Exactly solvable pieces for the spin-1/2 Heisenberg model on the stacked checkerboard lattice, J = (1, 1, 1)

Spins 1/2 sit on the infinite stacked checkerboard lattice (identical layers directly above each other). Its 3D cell has two sites (A1, A2), and A2(1,0,0) is A2 shifted by (1,0,0) cells. Each cell's eight bonds form three symmetry classes:
class 1, J₁ = 1: A1–A2, A1–A2(1,0,0), A1–A2(0,1,0), A1–A2(1,1,0) (in a layer, making sheets)
class 2, J₂ = 1: A1–A1(0,1,0), A2–A2(1,0,0) (in a layer, making chains)
class 3, J₃ = 1: A1–A1(0,0,1), A2–A2(0,0,1) (between layers, making chains)
H = Σ J Sᵢ·Sⱼ counts each bond once, with ħ = 1. Bound the ground-state energy per site, e.

Decimal bounds are rounded outwards (lower ones down, upper ones up). Gaps and percentages come from the printed numbers.

Let cₖ be the mean of ⟨S·S⟩ over class k. The classes have 2, 1 and 1 bonds per site, so e = 2c₁ + c₂ + c₃. An operator inequality on a small piece, averaged over its symmetry copies, constrains c₁, c₂ and c₃ in any state. Minimizing e under such constraints gives a lower bound. A piece's sites are numbered as listed, and a sum of spins shares its letter with its quantum number.

Single bonds allow −3/4 ≤ c₁, c₂, c₃ ≤ 1/4, so e ≥ −3, with the optimum c = (−3/4, −3/4, −3/4).

Stars.
(a) On the eight-arm star {A1, A2, A1(0,1,0), A1(0,−1,0), A1(0,0,1), A1(0,0,−1), A2(1,0,0), A2(0,1,0), A2(1,1,0)}, K = S₂+…+S₉ and T = S₁+K give S₁·K = (1/2)T(T+1) − (1/2)K(K+1) − 3/8, with minimum −5/2 at (K, T) = (4, 7/2) (next −2 at (3, 5/2), then −3/2 at (2, 3/2)). Its bonds 1–2, 1–7, 1–8, 1–9 (class 1), 1–3, 1–4 (class 2) and 1–5, 1–6 (class 3) give 4c₁ + 2c₂ + 2c₃ ≥ −5/2, which the last optimum's −6 violates.
By (a), e = (1/2)(4c₁ + 2c₂ + 2c₃) ≥ −5/4, now at c = (−3/8, −1/4, −1/4).

Simplices.
(b) On the triangle {A1, A2, A1(0,−1,0)}, T = S₁+S₂+S₃ gives S₁·S₂ + S₁·S₃ + S₂·S₃ = (1/2)T(T+1) − 9/8, with minimum −3/4 at T = 1/2 (next 3/4 at 3/2). Its bonds 1–2, 2–3 (class 1) and 1–3 (class 2) give 2c₁ + c₂ ≥ −3/4, which the last optimum's −1 violates.
They gain nothing, as c = (−1/4, −1/4, −1/2) has the same energy and satisfies the earlier ones and the one inequality kept for these pieces.

Complete multipartite pieces.
(c) On the square {A1, A2, A1(0,−1,0), A2(1,0,0)} (opposite corners first), K = S₁+S₂, L = S₃+S₄ and T = K+L give K·L = (1/2)T(T+1) − (1/2)L(L+1) − (1/2)K(K+1), with minimum −2 at (K, L, T) = (1, 1, 0) (next −1 at (1, 1, 1)). Its bonds 1–4, 2–3 (class 1) and 1–3, 2–4 (class 2) give 2c₁ + 2c₂ ≥ −2, which the last optimum's −1 satisfies.
They gain nothing, as c = (−1/4, −1/4, −1/2) still satisfies all 4 inequalities kept for these pieces. The others aren't listed here.

Pieces with weighted inner bonds.
(d) On the 9-site piece {A1, A1(0,0,1), A1(0,0,−1), A2, A1(0,−1,0), A2(1,0,0), A1(0,1,0), A2(0,1,0), A2(1,1,0)}, K = S₄+S₅+S₆, L = S₇+S₈+S₉, M = S₂+S₃+K+L and T = S₁+M give 3S₁·M + S₇·S₈ + S₇·S₉ + S₈·S₉ + S₄·S₅ + S₄·S₆ + S₅·S₆ = (3/2)T(T+1) − (3/2)M(M+1) + (1/2)L(L+1) + (1/2)K(K+1) − 27/8, with minimum −6 at (K, L, M, T) = (1/2, 1/2, 2, 3/2), (1/2, 3/2, 3, 5/2) and (3/2, 3/2, 4, 7/2) (next −9/2), up to swapping like groups of sites. Its eight class-1, four class-2 and two class-3 bonds, counted with their weights, give 16c₁ + 8c₂ + 6c₃ ≥ −6, which the last optimum's −9 violates.
The new optimum also rests on a piece of an earlier kind.
(e) On the two-arm star {A1, A1(0,0,1), A1(0,0,−1)}, K = S₂+S₃ and T = S₁+K give S₁·K = (1/2)T(T+1) − (1/2)K(K+1) − 3/8, with minimum −1 at (K, T) = (1, 1/2) (next 0 at (0, 1/2), then 1/2 at (1, 3/2)). Its two bonds of class 3 give 2c₃ ≥ −1, which the last optimum's −1 just meets.
By (e) and (d), e = (1/8)(2c₃) + (1/8)(16c₁ + 8c₂ + 6c₃) ≥ −1/8 − 3/4 = −7/8, now at c = (−3/16, 0, −1/2).

Trial states give upper bounds.
Put A2 down and A1 up, reversing with each step along the third axis. Then 4 of 4, 0 of 2 and 2 of 2 bonds are antiparallel, so c = (−1/4, 1/4, −1/4) and e ≤ −1/2 = −0.5.
On each antiparallel bond, with i up and j down, now apply exp(−2iθ SˣᵢSʸⱼ), and write s = sin θ, u = cos θ. These gates commute, and a partner of spin S shortens a site's mean spin by u^(2S). Summing 2S over a site's partners gives m = 6. With g = uᵐ⁻¹, a gated bond's ⟨S·S⟩ is multiplied by gᵢgⱼ + s(gᵢ + gⱼ), and any other's by u^(2S) for each partner that its ends don't share:
  c₁ = −(1/4)u¹⁰ − (1/2)su⁵
  c₂ = (1/4)u⁸
  c₃ = −(1/4)u¹⁰ − (1/2)su⁵
At s = 0.22, c ≈ (−0.29225, 0.20500, −0.29225) and e ≤ −0.6717.
Or isolate the square {A1, A2(0,0,1), A2, A1(0,0,1)}, repeated by (1,0,0), (0,1,1) and (0,1,−1). Rotation-averaged ground states make all other bonds vanish. On {A1, A2(0,0,1), A2, A1(0,0,1)}, the levels are those of (c). So e ≤ (−2)/4 = −1/2 = −0.5.

Each row keeps the pieces above it, except in the last column. Gaps run from the exact fractions above to the −0.6717 of the gated state, relative to its magnitude.
pieces added | inequalities kept for these pieces (the strongest for each left side) | e ≥ | gap | e ≥ from these and single bonds
single bonds | 6 | −3.0000 | 347% | −3.0000
stars | 18 | −1.2500 | 86% | −1.2500
simplices | 1 | −1.2500 | 86% | −1.5000
complete multipartite pieces | 4 | −1.2500 | 86% | −2.0000
pieces with weighted inner bonds | 51 | −0.8750 | 30% | −0.8864
The last column also rests on:
  2c₁ + 2c₃ ≥ −2, from equal weights on the square {A1, A2(0,0,1), A2, A1(0,0,1)} (opposite corners first)
  3c₁ + 2c₂ + 4c₃ ≥ −11/4, from weights 2 (1–2, 1–3, 1–4, 1–5) and 1 (4–5) on the 5-site piece {A1, A1(0,0,1), A1(0,0,−1), A2, A1(0,−1,0)}
  4c₁ + c₂ + 4c₃ ≥ −11/4, from weights 2 (1–2, 1–3, 1–4, 1–5) and 1 (4–5) on the 5-site piece {A1, A1(0,0,1), A1(0,0,−1), A2, A2(1,0,0)}
  for simplices, e = c₃ + (2c₁ + c₂) ≥ −3/4 − 3/4 = −3/2
  for complete multipartite pieces, e = (1/2)(2c₁ + 2c₂) + (1/2)(2c₁ + 2c₃) ≥ −1 − 1 = −2
  for pieces with weighted inner bonds, e = (2/33)(3c₁ + 2c₂ + 4c₃) + (1/33)(4c₁ + c₂ + 4c₃) + (7/66)(16c₁ + 8c₂ + 6c₃) ≥ −1/6 − 1/12 − 7/11 = −39/44
Of the inequalities kept in all rows together, 66 aren't printed above, as no bound in the table needs them.

So −0.8750 ≤ e ≤ −0.6717. The gated state leaves slack 0.4155 in (e) and 1.2105 in (d). Multiplied by 1/8 and 1/8, that is 26% and 74% of the gap of 0.2033. With e ≤ −0.6717, single bonds and the lettered inequalities force c₁ ≥ −0.500; −0.500 ≤ c₃ ≤ 0.079.

Varying J₃ alone also uses:
  16c₁ + 8c₂ ≥ −9/2, from weights 3 (1–2, 1–3, 1–4, 1–5, 1–6, 1–7) and 1 (2–3, 2–4, 3–4, 5–6, 5–7, 6–7) on the 7-site piece {A1, A2, A1(0,−1,0), A2(1,0,0), A1(0,1,0), A2(0,1,0), A2(1,1,0)}
The bound is then a broken line:
J₃ | optimal c | e ≥
0 to 3/4 | (−11/32, 1/8, −1/4) | −9/16 − (1/4)J₃
3/4 to 2 | (−3/16, 0, −1/2) | −3/8 − (1/2)J₃